Free energy of the Ising model with couplings of both signs on the pyrochlore lattice with two types of bond

The infinite pyrochlore lattice has sites A, B, C and D in each cell (x,y,z). With a bare letter meaning cell 0, the bonds of type 1 are the translates of A–B, A–C, A–D, B–C, B–D and C–D; those of type 2 are the translates of A–B(−1,0,0), A–C(0,−1,0), A–D(0,0,−1), B–C(1,−1,0), B–D(1,0,−1) and C–D(0,1,−1). Each site has a spin + or −, and δᵢⱼ is 1 for equal spins and 0 otherwise. The Boltzmann weight has a factor (5/4)^δᵢⱼ for each bond of type 1 and (7/8)^δᵢⱼ for each bond of type 2. Up to a shift of the energy's zero, that is H = −ΣJσᵢσⱼ with βJ₁ = 0.112 and βJ₂ = −0.067. Z sums these weights on a box of N sites with free boundaries. Bound p = lim (ln Z)/N, which is −βf per site.

Bounds are rounded outwards (lower ones down, upper ones up). Gaps and percentages come from the printed numbers.

The best product state found is uniform. By Gibbs–Bogoliubov, p is at least any state's entropy plus its mean log weight, here ln 2 + (3/4) ln(5/4) + (3/4) ln(7/8), so p ≥ 0.7603.

Order the sites by z, then y, then x, then letter, and write the weight as a product of one factor W per site, which depends on that site and on a few earlier ones, its shield. Summing over the last site turns its W into a number R(shield), and so on backwards, so each site multiplies Z by between min R and max R. Moving a positive factor from some sites in one W to their translates in another leaves p unchanged, and can make R more even. Each site is numbered 0, and its shield 1, 2, … is the first k of its list.
A: B(−1,0,0), C(0,−1,0), D(0,0,−1), D(0,1,−1), C(1,−1,0), D(1,0,−1), D(1,1,−1), D(−1,0,0), D(1,−1,0), D(0,−1,0)
B: A, C(1,−1,0), D(1,0,−1), D(0,1,−1), D(1,1,−1), C(2,−1,0), D(2,0,−1), D(1,−1,0), D(−1,0,0), D(0,2,−1)
C: B, A, D(0,1,−1), D(0,2,−1), D(−1,2,−1), D(1,1,−1), C(−1,0,0), D(−1,1,−1), D(−1,0,0), D(1,−1,0)
D: C, B, A, D(−1,0,0), D(1,−1,0), D(0,−1,0), D(1,1,−1), D(2,−1,0), D(−1,−1,0), D(1,−2,0)
Shield states are listed up to reversing all spins.

With nothing moved, only the sites that interact with site 0 matter.
A: W = (7/8)^(δ₀₁ + δ₀₂ + δ₀₃), so R(+++) = 343/512 + 1 = 855/512, R(++−) = R(+−+) = R(+−−) = 49/64 + 7/8 = 105/64.
B: W = (5/4)^δ₀₁ · (7/8)^(δ₀₂ + δ₀₃), so R(+++) = 245/256 + 1 = 501/256, R(++−) = R(+−+) = 35/32 + 7/8 = 63/32, R(+−−) = 5/4 + 49/64 = 129/64.
C: W = (5/4)^(δ₀₁ + δ₀₂) · (7/8)^δ₀₃, so R(+++) = 175/128 + 1 = 303/128, R(++−) = 25/16 + 7/8 = 39/16, R(+−+) = R(+−−) = 35/32 + 5/4 = 75/32.
D: W = (5/4)^(δ₀₁ + δ₀₂ + δ₀₃), so R(+++) = 125/64 + 1 = 189/64, R(++−) = R(+−+) = R(+−−) = 25/16 + 5/4 = 45/16.
Hence 105/64 × 501/256 × 75/32 × 45/16 ≤ e^(4p) ≤ 855/512 × 129/64 × 39/16 × 189/64, and 0.763 ≤ p ≤ 0.797.

At k = 3, move factors from 1,2 of A to 0,2 of B; 1,3 of A to 0,3 of B; 2,3 of A to 0,3 of C; 1,2 of C to 0,1 of B; 2,3 of D to 0,1 of B; 1,2 of D to 0,1 of C and 1,3 of D to 0,2 of C.
A: W = (7/8)^(δ₀₁ + δ₀₂ + δ₀₃) · (104/105)^(δ₁₂ + δ₁₃ + δ₂₃), so R(+++) = 0.651 + 0.972 = 1.623, R(++−) = R(+−+) = R(+−−) = 0.758 + 0.867 = 1.625.
B: W = (5/4)^δ₀₁ · (7/8)^(δ₀₂ + δ₀₃) · (105/104)^(δ₀₂ + δ₀₃) · (64/63)^δ₀₁ · (40/39)^δ₀₁, so R(+++) = 1.016 + 1 = 2.016, R(++−) = R(+−+) = 1.151 + 0.883 = 2.034, R(+−−) = 1.3024 + 0.7804 ≈ 2.083.
C: W = (5/4)^(δ₀₁ + δ₀₂) · (7/8)^δ₀₃ · (105/104)^δ₀₃ · (63/64)^δ₁₂ · (40/39)^(δ₀₁ + δ₀₂), so R(+++) = 1.4293 + 0.9844 ≈ 2.414, R(++−) = 1.618 + 0.870 = 2.488, R(+−+) = R(+−−) = 1.133 + 1.282 = 2.415.
D: W = (5/4)^(δ₀₁ + δ₀₂ + δ₀₃) · (39/40)^(δ₁₂ + δ₁₃ + δ₂₃), so R(+++) = 1.810 + 0.927 = 2.737, R(++−) = R(+−+) = R(+−−) = 1.523 + 1.219 = 2.742.
Hence, rounding outwards, 1.622 × 2.016 × 2.413 × 2.737 ≤ e^(4p) ≤ 1.625 × 2.083 × 2.488 × 2.743, and 0.768 ≤ p ≤ 0.785.

At k = 6, move factors from 1,2 of B to 0,5 of A; 1,3 of B to 0,6 of A; 2,3 of C to 0,4 of A; 1,2 of C to 0,1 of B; 1,3 of C to 0,4 of B; 2,3 of D to 0,1 of B; 1,2 of D to 0,1 of C and 1,3 of D to 0,2 of C.
A: W = (7/8)^(δ₀₁ + δ₀₂ + δ₀₃) · (51/52)^(δ₀₅ + δ₀₆) · (61/62)^δ₀₄. The 32 sums run from R(++−−−−) = 0.7656 + 0.8281 = 1.5937 to R(++++++) = 0.6340 + 1 = 1.6340.
B: W = (5/4)^δ₀₁ · (7/8)^(δ₀₂ + δ₀₃) · (52/51)^(δ₁₂ + δ₁₃) · (34/33)^δ₀₁ · (61/62)^δ₀₄ · (41/40)^δ₀₁. The 32 sums run from R(++−+++) = 1.1587 + 0.8922 = 2.0509 to R(+++−++) = 1.0507 + 1.0228 = 2.0735.
C: W = (5/4)^(δ₀₁ + δ₀₂) · (7/8)^δ₀₃ · (62/61)^(δ₁₃ + δ₂₃) · (33/34)^δ₁₂ · (41/40)^(δ₀₁ + δ₀₂), so R(++++++) = R(+++++−) = R(++++−+) = R(++++−−) = R(+++−++) = R(+++−+−) = R(+++−−+) = R(+++−−−) = 1.4402 + 1.0027 = 2.4429, R(++−+++) = R(++−++−) = R(++−+−+) = R(++−+−−) = R(++−−++) = R(++−−+−) = R(++−−−+) = R(++−−−−) = 1.5933 + 0.8493 = 2.4426, and otherwise R = 2.4417.
D: W = (5/4)^(δ₀₁ + δ₀₂ + δ₀₃) · (40/41)^(δ₁₂ + δ₁₃ + δ₂₃), so R(++++++) = R(+++++−) = R(++++−+) = R(++++−−) = R(+++−++) = R(+++−+−) = R(+++−−+) = R(+++−−−) = 1.8137 + 0.9286 = 2.7423, and otherwise R = 2.7439.
Hence, rounding outwards, 1.5937 × 2.0508 × 2.4417 × 2.7422 ≤ e^(4p) ≤ 1.6341 × 2.0736 × 2.4430 × 2.7440, and 0.7714 ≤ p ≤ 0.7808.

Next, arbitrary moved factors are optimized for each side separately, the lower one by a local search. The upper bound is then the Markov entropy decomposition, which replaces the entropy per site by that of a site given its shield. Gaps are relative to Δ = p − 0.7604, the gain over uniformly random states, which is 0.0138 at the midpoint of the best bounds.
k | shield states | p ≥ | p ≤ | gap/Δ | time
3 | 16 | 0.7700 | 0.7781 | 59% | 0.06 s
4 | 32 | 0.7718 | 0.7765 | 34% | 0.07 s
5 | 64 | 0.7720 | 0.7764 | 32% | 0.08 s
6 | 128 | 0.77388 | 0.77454 | 4.8% | 0.1 s
7 | 256 | 0.77401 | 0.77444 | 3.1% | 0.1 s
8 | 512 | 0.77410 | 0.77434 | 1.7% | 0.2 s
9 | 1,024 | 0.77411 | 0.77432 | 1.5% | 0.4 s
10 | 2,048 | 0.77413 | 0.77431 | 1.3% | 0.9 s

The Bethe approximation, 0.7730, lies 8.2% of Δ below the best lower bound. At k = 8, the upper bound is 0.797 with nothing moved, no better with one-site factors and 0.77434 with pairs, as with all factors.

The local distribution that attains the k = 10 upper bound has, uncertified, ⟨δᵢⱼ⟩ = 0.570 on type 1 and ⟨δᵢⱼ⟩ = 0.470 on type 2, against 0.500 and 0.500 in the product state. With the weight (7/8)^(δᵢⱼ) changed to w^(δᵢⱼ), the bounds on p are these.
w | product state ≥ | k = 8 ≥ | k = 8 ≤
2/3 | 0.556 | 0.5902 | 0.5917
4/5 | 0.693 | 0.71173 | 0.71229
5/6 | 0.723 | 0.73989 | 0.74030
7/8 | 0.760 | 0.77410 | 0.77434
10/11 | 0.789 | 0.80136 | 0.80149
8/7 | 0.960 | 0.97494 | 0.97530